A conformal image of the disc, of degree 9

The region is the image of |z| < 1 under f = z + 2z³/15 + z⁶/60 + z⁷/70 + z⁸/40 − z⁹/45. Bound the lowest eigenvalue λ of the continuum −∇² with a hard wall.

Bounds are rounded outwards (lower ones down, upper ones up). Gaps and percentages come from the printed bounds.

Here f′ = 1 + 2z²/5 + z⁵/10 + z⁶/10 + z⁷/5 − z⁸/5, and 2/5 + 1/10 + 1/10 + 1/5 + 1/5 ≤ 1, so Re f′ > 0 and f is one-to-one. Pulled back to the disc, with z = r exp(iθ), the problem is −∇²ψ = λ|f′|²ψ. The area is π(1 + 4/75 + 1/600 + 1/700 + 1/200 + 1/225) ≤ 1.06588π, so with j = 2.4048255…, Faber–Krahn gives λ ≥ j²/1.06588 ≥ 5.425. The trial state 1 − r² gives λ ≤ 1/(1/6 + 1/375 + 1/33600 + 1/50400 + 1/18000 + 1/24750) ≤ 5.901. The torsion function solves −∇²w₁ = |f′|² term by term:

source | term of w₁ | ∫source×w₁/π
1 | (1 − r²)/4 | 0.128688
4r⁴/25 | (1 − r⁶)/225 | 0.003467
r¹⁰/100 | (1 − r¹²)/14400 | 0.000062
r¹²/100 | (1 − r¹⁴)/19600 | 0.000047
r¹⁴/25 | (1 − r¹⁶)/6400 | 0.000146
r¹⁶/25 | (1 − r¹⁸)/8100 | 0.000117
r¹¹/50 × cos θ | (r − r¹³)/8400 × cos θ | −6×10⁻⁹
r¹³/25 × cos θ | (r − r¹⁵)/5600 × cos θ | −1×10⁻⁸
−2r¹⁵/25 × cos θ | −(r − r¹⁷)/3600 × cos θ | 2×10⁻⁸
4r²/5 × cos 2θ | (r² − r⁴)/15 × cos 2θ | 0.002226
r¹²/25 × cos 2θ | (r² − r¹⁴)/4800 × cos 2θ | 0.000019
−r¹⁴/25 × cos 2θ | −(r² − r¹⁶)/6300 × cos 2θ | −0.000015
2r⁷/25 × cos 3θ | (r³ − r⁹)/900 × cos 3θ | 0.000002
−r¹³/25 × cos 3θ | −(r³ − r¹⁵)/5400 × cos 3θ | −5×10⁻⁷
2r⁸/25 × cos 4θ | (r⁴ − r¹⁰)/1050 × cos 4θ | 0.000002
r⁵/5 × cos 5θ | (r⁵ − r⁷)/120 × cos 5θ | 0.000029
4r⁹/25 × cos 5θ | (r⁵ − r¹¹)/600 × cos 5θ | 0.000014
r⁶/5 × cos 6θ | (r⁶ − r⁸)/140 × cos 6θ | 0.000006
−4r¹⁰/25 × cos 6θ | −(r⁶ − r¹²)/675 × cos 6θ | −0.000003
2r⁷/5 × cos 7θ | (r⁷ − r⁹)/80 × cos 7θ | 0.000035
−2r⁸/5 × cos 8θ | −(r⁸ − r¹⁰)/90 × cos 8θ | 0.000025

The last column adds up to m₁ ≤ 0.13487. The disc with the same torsional rigidity πm₁ has a lower level (Kohler-Jobin), so λ ≥ j²/√(8m₁) ≥ 5.5675. Iterate −∇²wₙ₊₁ = |f′|²wₙ exactly, with mₙ = ∫|f′|²wₙ/π and m₀ = area/π. Then wₙ has the energy m₂ₙ₋₁/m₂ₙ, an upper bound, and the variance m₂ₙ₋₂/m₂ₙ − (m₂ₙ₋₁/m₂ₙ)². From below, Payne–Rayner's (∫ψ)² ≥ (4π/λ)∫ψ² gives λ²ⁿ⁺¹ ≥ 4/m₂ₙ, and Temple can use λ₂ ≥ 10.8, twice Faber–Krahn's bound (Krahn–Szegő).

n | m₂ₙ₋₁ | m₂ₙ | variance | Payne–Rayner | Temple | upper | Temple's gap/upper | time so far
1 | 0.1348651 | 0.02287773 | 11.84 | 5.5917 | 3.481 | 5.896 | 41% | 7 ms
2 | 0.004008749 | 0.0007063476 | 0.18 | 5.6312 | 5.640 | 5.676 | 0.63% | 50 ms
3 | 0.0001245962 | 2.198325×10⁻⁵ | 0.0075 | 5.6418 | 5.6663 | 5.6678 | 0.026% | 0.2 s

The best mixtures of the first two, three and four iterates put λ in [5.651, 5.669], [5.66730, 5.66741] and [5.667397, 5.667399]. Against the last upper bound, Faber–Krahn is 4.3% too low, and Kohler-Jobin 1.8%.